Young-diagram inequalities for an SU(3) strip with five sites, three triangles and one pendant site per cell

For each n ∈ ℤ, the sites aₙ, bₙ, cₙ, dₙ and fₙ have three states (colours), P swaps two sites, and

H = Σₙ [P(aₙ, bₙ) + P(bₙ, cₙ) + P(aₙ, cₙ) + P(bₙ, dₙ) + P(bₙ, fₙ) + P(fₙ, bₙ₊₁) + P(cₙ, fₙ) + P(fₙ, aₙ₊₁)].

Bound the ground-state energy per cell, e, in exact rationals.

Bounds and percentage ranges are rounded outwards (lower ends down, upper ends up), but values after ≈ are rounded to the nearest. The gap and percentages come from the printed bounds.

Averaged over n, let x = ⟨P(aₙ, bₙ) + P(bₙ, cₙ)⟩/2, y = ⟨P(aₙ, cₙ)⟩, z = ⟨P(bₙ, dₙ)⟩, u = ⟨P(bₙ, fₙ) + P(fₙ, bₙ₊₁)⟩/2 and v = ⟨P(cₙ, fₙ) + P(fₙ, aₙ₊₁)⟩/2, so that e = 2x + y + z + 2u + 2v. A block here is two groups of sites, with one coupling inside each and one between them. The sum P(A) of all swaps in a group equals Σ(column − row) over the boxes of its Young diagram, which has at most three rows and is written by row lengths. The swaps across are P(A; B) = P(A ∪ B) − P(A) − P(B), and α⊗β → γ gives the diagrams of A, B and A ∪ B. A block's lowest level, averaged over its images under the lattice's symmetries, is a linear inequality on the means, and a linear program combines these.

Single bonds give x ≥ −1, y ≥ −1, z ≥ −1, u ≥ −1 and v ≥ −1, so e ≥ −2 − 1 − 1 − 2 − 2 = −8. Such blocks of three gain nothing in x, y, z, u and v alone.

Blocks of four sites:
- P(f₁, c₂; a₂, b₂) is least for [11]⊗[2] → [211], at −2 + 1 − 1 = −2, tied with [2]⊗[11] → [211] and [2]⊗[2] → [22], so x + y + u + v ≥ −2 (the last optimum had −4).
- P(a₁, c₁, d₁; b₁) is least for [21]⊗[1] → [211], at −2 − 0 = −2, so 2x + z ≥ −2 (was −3).
- P(f₁, d₂, f₂; b₂) is least for [21]⊗[1] → [211], at −2 − 0 = −2, so z + 2u ≥ −2 (was −3).
- P(b₁, c₁, a₂; f₁) is least for [21]⊗[1] → [211], at −2 − 0 = −2, so u + 2v ≥ −2 (was −3).
Then e = (x + y + u + v) + (1/2)(2x + z) + (1/4)z + (1/4)(z + 2u) + (1/2)(u + 2v) ≥ −2 − 1 − 1/4 − 1/2 − 1 = −19/4 = −4.75. An optimal point is x = −1/2, y = −1/4, z = −1, u = −1/2, v = −3/4.

Blocks of five sites:
- P(b₁, c₁, a₂, b₂; f₁) is least for [22]⊗[1] → [221], at −2 − 0 = −2, tied with [31]⊗[1] → [311], so u + v ≥ −1 (was −5/4).
Then e = (x + y + u + v) + (1/2)(2x + z) + (1/2)z + (u + v) ≥ −2 − 1 − 1/2 − 1 = −9/2 = −4.5. An optimal point is x = −1/2, y = −1/2, z = −1, u = 0, v = −1. Such blocks of six gain nothing in x, y, z, u and v alone.

Bring in the uncoupled p = ⟨P(aₙ, fₙ) + P(fₙ, cₙ₊₁)⟩/2, which must cancel in the end:
- 3P(a₂, b₂, c₂; f₁, f₂) + 5P(a₂, b₂, c₂) is least for [111]⊗[11] → [221], at 3(−2 + 3 + 1) + 5×(−3) = −9, tied with [111]⊗[2] → [311] and [21]⊗[2] → [221], so 10x + 5y + 6u + 6v + 6p ≥ −9.
- P(a₁, c₁, d₁, f₁; b₁) is least for [22]⊗[1] → [221], at −2 − 0 = −2, tied with [31]⊗[1] → [311], so 2x + z + u ≥ −2.
- 2P(f₁, c₂; a₂) − P(f₁, c₂) is least for [11]⊗[1] → [111], at 2(−3 + 1) − (−1) = −3, tied with [2]⊗[1] → [21], so 2y + 2v − p ≥ −3.
Then e = (1/17)(10x + 5y + 6u + 6v + 6p) + (12/17)(2x + z + u) + (6/17)(2y + 2v − p) + (5/17)z + (16/17)(u + v) ≥ −9/17 − 24/17 − 18/17 − 5/17 − 16/17 = −72/17 ≈ −4.2353. An optimal point is x = −1/2, y = −4/17, z = −1, u = 0, v = −1, p = 9/17.

Bring in the uncoupled q = ⟨P(aₙ, dₙ) + P(cₙ, dₙ)⟩/2, which must cancel in the end:
- P(f₁, d₂, f₂; a₂, b₂, c₂) + 2P(a₂, b₂, c₂) is least for [111]⊗[111] → [222], at (−3 + 3 + 3) + 2×(−3) = −3, tied with four others, so 4x + 2y + z + 2u + 2v + 2p + 2q ≥ −3.
- 3P(a₁, c₁, d₁; b₁) − P(a₁, c₁, d₁) is least for [21]⊗[1] → [211], at 3(−2 − 0) − 0 = −6, tied with [3]⊗[1] → [31], so 6x − y + 3z − 2q ≥ −6.
- P(f₁, a₂, c₂, d₂, f₂; b₂) is least for [32]⊗[1] → [321], at 0 − 2 = −2, tied with [41]⊗[1] → [411], so 2x + z + 2u ≥ −2.
- 2P(c₁, d₁; b₁) − P(c₁, d₁) is least for [11]⊗[1] → [111], at 2(−3 + 1) − (−1) = −3, tied with [2]⊗[1] → [21], so 2x + 2z − q ≥ −3.
Then e = (11/80)(4x + 2y + z + 2u + 2v + 2p + 2q) + (3/80)(6x − y + 3z − 2q) + (1/80)(10x + 5y + 6u + 6v + 6p) + (7/20)(2x + z + 2u) + (1/5)(2x + 2z − q) + (7/20)(2y + 2v − p) + (19/20)(u + v) ≥ −33/80 − 9/40 − 9/80 − 7/10 − 3/5 − 21/20 − 19/20 = −81/20 = −4.05. An optimal point is x = −41/80, y = −13/40, z = −7/10, u = −11/80, v = −69/80, p = 5/8, q = 23/40.

All two-group blocks of up to six among seven consecutive sites (ordered a₁, b₁, c₁, d₁, f₁, a₂, …), with 20 unknowns, give e ≥ −3.9935 from 11 inequalities, a separate certificate that is not printed. The uncoupled p and q were picked with hindsight, by trying subsets of the means in this program's certificate.

From above, take products of antisymmetrized blocks. A swap is −1 inside one, and between blocks its mean is the chance of equal colours. Periods of 1 and 2 cells were searched.
- Single sites, repeated every two cells: give colour 1 to a₁, d₁, f₁, c₂, d₂, colour 2 to b₁, b₂ and colour 3 to c₁, a₂, f₂. Then x = 0, y = 0, z = 0, u = 0 and v = 0, so e ≤ 0.
- Pairs, repeated every cell: antisymmetrize a₁c₁ in colours {1, 2} and b₁d₁ in colours {1, 2}; give colour 3 to f₁. Then x = 1/2, y = −1, z = −1, u = 0 and v = 0, so e ≤ −1.
- Up to three sites, repeated every two cells: antisymmetrize a₁b₁c₁ in a singlet, f₁a₂ in colours {1, 2} and b₂c₂f₂ in a singlet; give colour 1 to d₁, d₂. Then x = (−3×1 + 1/3)/4 = −2/3, y = (−1 + 1/3)/2 = −1/3, z = 1/3, u = (3×1/3 − 1)/4 = 0 and v = (−2×1 + 2×1/3)/4 = −1/3, so e ≤ −2.

Numerically, weighted clusters of 9 sites certify e ≥ −3.375 (0.5 s for the best cluster tried), and a matrix-product state of bond dimension 32 certifies e ≤ −3.054 (11 s). The gap between the rational bounds −3.9935 (from all two-group blocks) and −2 is 1.99, about 35% of the best upper bound's depth below the infinite-temperature energy of 8/3. By the numerical bounds, the rational lower bound's own error is 31 to 48% of that gap.

The matrix-product state has x = −0.577, y = −0.397, z = −0.295, u = −0.214, v = −0.390, p = 0.821 and q = 0.495 (uncertified). Its excess over −81/20, which includes its own error, is the sum of each inequality's slack times its multiplier:

inequality | slack | multiplier | product
4x + 2y + z + 2u + 2v + 2p + 2q ≥ −3 | 1.027 | 11/80 | 0.141
6x − y + 3z − 2q ≥ −6 | 1.060 | 3/80 | 0.040
10x + 5y + 6u + 6v + 6p ≥ −9 | 2.547 | 1/80 | 0.032
2x + z + 2u ≥ −2 | 0.123 | 7/20 | 0.043
2x + 2z − q ≥ −3 | 0.761 | 1/5 | 0.152
2y + 2v − p ≥ −3 | 0.605 | 7/20 | 0.212
u + v ≥ −1 | 0.396 | 19/20 | 0.376

These products, from the rounded means, add up to 0.996.

With coupling J on the v bonds, e = 2x + y + z + 2u + 2Jv. Leaving out the uncoupled pairs, the inequalities above give:

J | optimal x, y, z, u, v | e ≥
0 to 1/2 | −1/2, −1, −1, 0, −1/2 | −3 − J
1/2 to 4 | −1/2, −1/2, −1, 0, −1 | −5/2 − 2J